Three qubits on a chain with ZZ coupling, and one mode with transverse coupling

With Pauli matrices X, Y, Z and an untruncated oscillator a, in units of a's quantum,
H = 0.5(Z₁ + Z₂ + Z₃) + 0.5(Z₁Z₂ + Z₂Z₃) + a†a + (0.4(X₁ + X₃) − 0.8X₂)(a + a†).
Bound the ground energy E from below, by sums of squares and by constraints on the ground state's moments.

Bounds are rounded outwards (lower ones down, upper ones up). Gaps and percentages come from the printed numbers, unless stated otherwise.

H is real and commutes with Z₁Z₂Z₃(−1)^(a†a) and the relabelling (3 → 1, 1 → 3). A Ritz state with up to 16 quanta gives E ≤ −2.83704, which is S ≈ 1.34 below the uncoupled level at −1.500. Dropping the square A†A with A = 0.4(X₁ + X₃) − 0.8X₂ + a leaves −0.96 + 0.5(Z₁ + Z₂ + Z₃) + 0.64(X₁X₂ + X₂X₃) + 0.5(Z₁Z₂ + Z₂Z₃) − 0.32X₁X₃, so E ≥ −3.2185, a gap of 0.28 S.

Any other squares A†A may be dropped too, if what remains acts on the qubits alone. Letting A combine a, a† and qubit operators of the same symmetry gives −2.9163, closing 79% of that gap. Further terms in A, the best pair first, with the runners-up in brackets:
X₁X₃a and X₁X₃a†: −2.8754, 90% closed (in their place, the pair with Z₁Z₂Z₃a would reach about −2.8762 and that with Y₁Z₂Y₃a −2.8814).
Y₁Z₂Y₃a and Y₁Z₂Y₃a†: −2.8585, 94% closed (in their place, the pair with Z₁Z₂Z₃a would reach about −2.8585 and that with (Y₁Y₂Z₃a + Z₁Y₂Y₃a) −2.8656).
Z₁Z₂Z₃a and Z₁Z₂Z₃a†: −2.8515, 96% closed (in their place, the pair with (Y₁Y₂Z₃a + Z₁Y₂Y₃a) would reach about −2.8525 and that with X₁Z₂X₃a −2.8572).

Pruned and rounded, such a certificate is H = R + Σ Qᵢⱼvᵢ†vⱼ, with Q positive semidefinite and given by its lower triangle:
v = (X₁ + X₃, i(Y₁ + Y₃), X₂, i(Z₁Y₂ + Y₂Z₃), iY₁Y₂Y₃, a, a†, X₁X₃a, X₁X₃a†),
Q = [0.181; −0.077, 0.036; −0.291, 0.105, 0.692; 0.061, −0.028, −0.084, 0.023; 0, 0, 0, 0, 0.001; 0.23, −0.079, −0.588, 0.063, 0, 0.509; 0.17, −0.079, −0.212, 0.063, 0, 0.154, 0.181; 0.162, −0.073, −0.221, 0.058, 0, 0.166, 0.166, 0.155; −0.162, 0.073, 0.221, −0.058, 0, −0.166, −0.166, −0.154, 0.155].
Expanding reproduces H's terms with oscillators, for example:
X₁a: 0.23 + 0.17 + 0.162 − 0.162 = 0.4
X₂a: −0.588 − 0.212 = −0.8
a†a: 0.509 + 0.181 + 0.155 + 0.155 = 1
iY₁a: 0.079 − 0.079 = 0
iZ₁Y₂a: −0.063 + 0.063 = 0
X₁Z₃a: 0.073 − 0.073 = 0
X₁X₂X₃a: −0.221 + 0.221 = 0
X₁Y₂Y₃a: 0.058 − 0.058 = 0
a²: 0.154 − 0.154 = 0
X₁X₃a²: −0.166 + 0.166 = 0
What remains is R = −1.509 + 0.346(Z₁ + Z₃) + 0.5Z₂ + 0.582(X₁X₂ + X₂X₃) − 0.122(Y₁Y₂ + Y₂Y₃) + 0.332(Z₁Z₂ + Z₂Z₃) − 0.03X₁X₃ − 0.072Y₁Y₃ − 0.046Z₁Z₃ + 0.056(Y₁Y₂Z₃ + Z₁Y₂Y₃), whose lowest eigenvalue gives E ≥ −2.933. This short version closes 75% of the first gap.

Allowing every A that is linear in the oscillator is the same as minimizing ⟨H⟩ over moments of degree 2 with all ⟨A†A⟩ ≥ 0, and gives −2.8495. An eigenstate also has ⟨[H, O]⟩ = 0, which that optimum violates. Of the most violated cases, these four gain most, with shares from unrounded bounds:
[H, Z₁X₂a] = 0.8Z₁ − 0.4iY₁X₂ − 0.4Z₁X₂X₃ + iY₂a − Z₁X₂a + iZ₁Y₂a + iZ₁Y₂Z₃a − 0.8i(Y₁X₂a² + Y₁X₂a†a) has the mean 0.24. Imposed alone, it closes 38% of what is left.
[H, X₁Z₃a] = −0.4Z₃ − 0.4iX₁Y₃ + 0.8X₁X₂Z₃ − X₁Z₃a + iY₁Z₃a + iY₁Z₂Z₃a − 0.8i(X₁Y₃a² + X₁Y₃a†a) has the mean −0.20. Imposed alone, it closes 31% of what is left.
[H, X₁Y₂Y₃a] = −0.4Y₂Y₃ + 0.4iX₁Y₂Z₃ − 0.8iX₁Z₂Y₃ − i(X₁X₂Y₃a + X₁Y₂X₃a − Y₁Y₂Y₃a) − X₁Y₂Y₃a + 0.8i(X₁Y₂Z₃a² + X₁Y₂Z₃a†a) − 1.6i(X₁Z₂Y₃a² + X₁Z₂Y₃a†a) has the mean −0.24. Imposed alone, it closes 27% of what is left.
[H, X₁Z₂Z₃a] = −0.4Z₂Z₃ + 0.8iX₁Y₂Z₃ − 0.4iX₁Z₂Y₃ + iY₁Z₃a − X₁Z₂Z₃a + iY₁Z₂Z₃a + 1.6i(X₁Y₂Z₃a² + X₁Y₂Z₃a†a) − 0.8i(X₁Z₂Y₃a² + X₁Z₂Y₃a†a) has the mean −0.20. Imposed alone, it closes 26% of what is left.
A ground state has ⟨O†[H, O]⟩ ≥ 0 as well, since O cannot lower its energy. One case limits the fourth moment:
O = a²: ⟨0.8(X₁a†²a + X₃a†²a) − 1.6X₂a†²a + 2a†²a²⟩ ≤ 0.

In the table O runs over the products whose commutator fits the degree, and ⟨Oᵢ†[H, Oⱼ]⟩ is a positive matrix. A row keeps the bound from a subset of its constraints if that came out higher.
constraints | moments | lower bound | gap/S | time
degree 2: squares | 67 | −2.8495 | 0.0093 | 20 ms
and [H, O] | 67 | −2.83794 | 6.7e-4 | 30 ms
and O†[H, O] | 67 | −2.83794* | 6.7e-4 | 0.2 s
degree 4: squares alone | 161 | −2.8495 | 0.0093 | 0.2 s
and O†[H, O] for O = a² | 161 | −2.8419 | 0.0036 | 0.1 s
and [H, O] | 161 | −2.83744 | 3.0e-4 | 0.1 s
and O†[H, O] | 161 | −2.83744* | 3.0e-4 | 3 s
*Proved, but the solver was too inaccurate to tell whether these constraints give more.
Squares of degree 4 alone gain nothing, as their quartic terms cannot cancel. The solver's residuals are bounded with the ground state's ‖aᵏψ‖ ≤ 1.6ᵏ, which follows from taking those powers for O.

With ⟨H⟩ held below the Ritz bound, the sixth row encloses these moments of the equal mixture of ground states:
moment | first row's optimum (uncertified) | proved
⟨Z₁⟩ | −0.374 | [−0.383, −0.377]
⟨Z₂⟩ | −0.020 | [−0.023, −0.015]
⟨Z₁Z₂⟩ | −0.145 | [−0.134, −0.127]
⟨X₁a⟩ | −1.381 | [−1.39, −1.37]
⟨X₂a⟩ | 1.472 | [1.456, 1.466]
⟨a²⟩ | 2.282 | [2.26, 2.28]
⟨a†a⟩ | 2.245 | [2.21, 2.24]